Magnetization steps of spins 1/2 on a ring of 4 diamonds

All 12 sites have spin s = 1/2. H = Σ J Sᵢ·Sⱼ over 20 bonds:
J = 3 on 2–3, 5–6, 8–9, 11–12
J = 1 on 1–2, 1–3, 1–11, 1–12, 2–4, 3–4, 4–5, 4–6, 5–7, 6–7, 7–8, 7–9, 8–10, 9–10, 10–11, 10–12
Bound the lowest energy E(S) of each total spin. With M the total Sᶻ, which M are provably the ground state's in H − hM?

Bounds on E(S) are rounded outwards (lower ones down, upper ones up). Gaps, steps and percentages come from the printed numbers.

The polarized state has E(6) = 16×0.25 + 4×0.75 = 7. A magnon Σ uᵢS⁻ᵢ lowers this by ε if εuᵢ = Σⱼ J sⱼ(uᵢ − uⱼ). Here Σⱼ J sⱼ is 2 on {1,4,7,10} and 2.5 on {2,3,5,6,8,9,11,12}, which leads to ε(ε − 1)(ε − 2)(ε − 3)(ε − 4)⁴(ε² − 3ε + 1)² = 0. The largest ε is 4 (4-fold). Magnons are bosons whose hard cores and SᶻSᶻ repulsion (J > 0) only raise the energy, so E(6 − k) ≥ 7 − 4k, and ε is the saturation field. A mode with this ε has u = 1 on {2} and −1 on {3}, and 0 elsewhere. Others live on {5,6}, {8,9} and {11,12}. No bond joins these sets, so the bound is attained for k ≤ 4, and M jumps by at least 4 at h = 4.

For S = 3, split H − 4M into solvable pieces and their symmetry images, whose minima add up to a lower bound. S(A) sums the spins on the sites A, and a ⊗ b → c gives the sizes of two spins and of their sum. M′ is a piece's own M:
  S₂·S₃ − M′ is least at 1/2 ⊗ 1/2 → 0: −0.75 − 1×0 = −0.75; likewise S₅·S₆, S₈·S₉ and S₁₁·S₁₂
  0.5 S(1,2,3)² − 1.5M′ is least at spin 1/2: 0.5×0.75 − 1.5×(1/2) = −0.375 [8 images]
Bonds in several pieces get their full J: 3×1 = 3 on 2–3 (and bonds equivalent by symmetry). The pieces' fields total 2×1.5 = 3 on 1, 4, 7, 10; 2×1.5 + 1 = 4 on 2, 3, 5, 6, 8, 9, 11, 12. The field missing on single spins costs at most 4×1×(1/2) = 2. Subtract the squares' s(s+1) terms, 9. The sum is −4×0.75 − 8×0.375 − 2 − 9 = −17, so at M = S, E(S) ≥ −17 + 4S.

A moment bound minimizes ⟨H⟩ requiring only ⟨O†O⟩ ≥ 0 for spin polynomials O of a given degree (at degree 3, scalars and vectors on connected sites), and that S² acts as S(S+1) in the moments used. From degree 2 it also uses two facts about a sector's lowest state: ⟨[H, Sᵢ·Sⱼ×Sₖ]⟩ = 0, and ⟨[O, [H, O]]⟩ ≥ 0 for O = Σ c Sᵢ·Sⱼ. At S = 3 the sizes are 7 (<0.1 s), 70 (0.1 s) and 145 (0.1 s) moments. Certified bounds on E(S), with the pieces retuned for each S:
S | multiplets | magnons ≥ | pieces ≥ | degree 1 ≥ | degree 2 ≥ | degree 3 ≥ | trial ≤
5 | 11 | 3.000 | 3.000 | −3.994 | 2.917 | 2.999 | 3.000
4 | 54 | −1.000 | −1.000 | −6.873 | −1.149 | −1.026 | −1.000
3 | 154 | −5.000 | −5.000 | −9.001 | −5.024 | −5.001 | −5.000
2 | 275 | −9.000 | −9.000 | −10.372 | −9.001 | −9.001 | −9.000
1 | 297 | −13.000 | −9.000 | −10.975 | −9.001 | −9.001 | −8.999
0 | 132 | −17.000 | −9.000 | −10.501 | −9.001 | −9.001 | −8.999

Relative to the spectrum's width, about 7 + 9 = 16, the worst gaps to the trial energies are 50% for magnons (at S = 0), mere rounding for pieces, 44% for degree 1 (at S = 5), 0.93% for degree 2 (at S = 4) and 0.16% for degree 3 (at S = 4).

M = S is lowest wherever its trial energy − hS is below the lower bound − hS′ of every other spin S′. That proves these steps below saturation:
  M = 2 between h = −9 + 9 = 0 and −5 + 9 = 4
This, at 1/3 of the full M, spans 100% of the saturation field. The table leaves M = 0 and 1 undecided.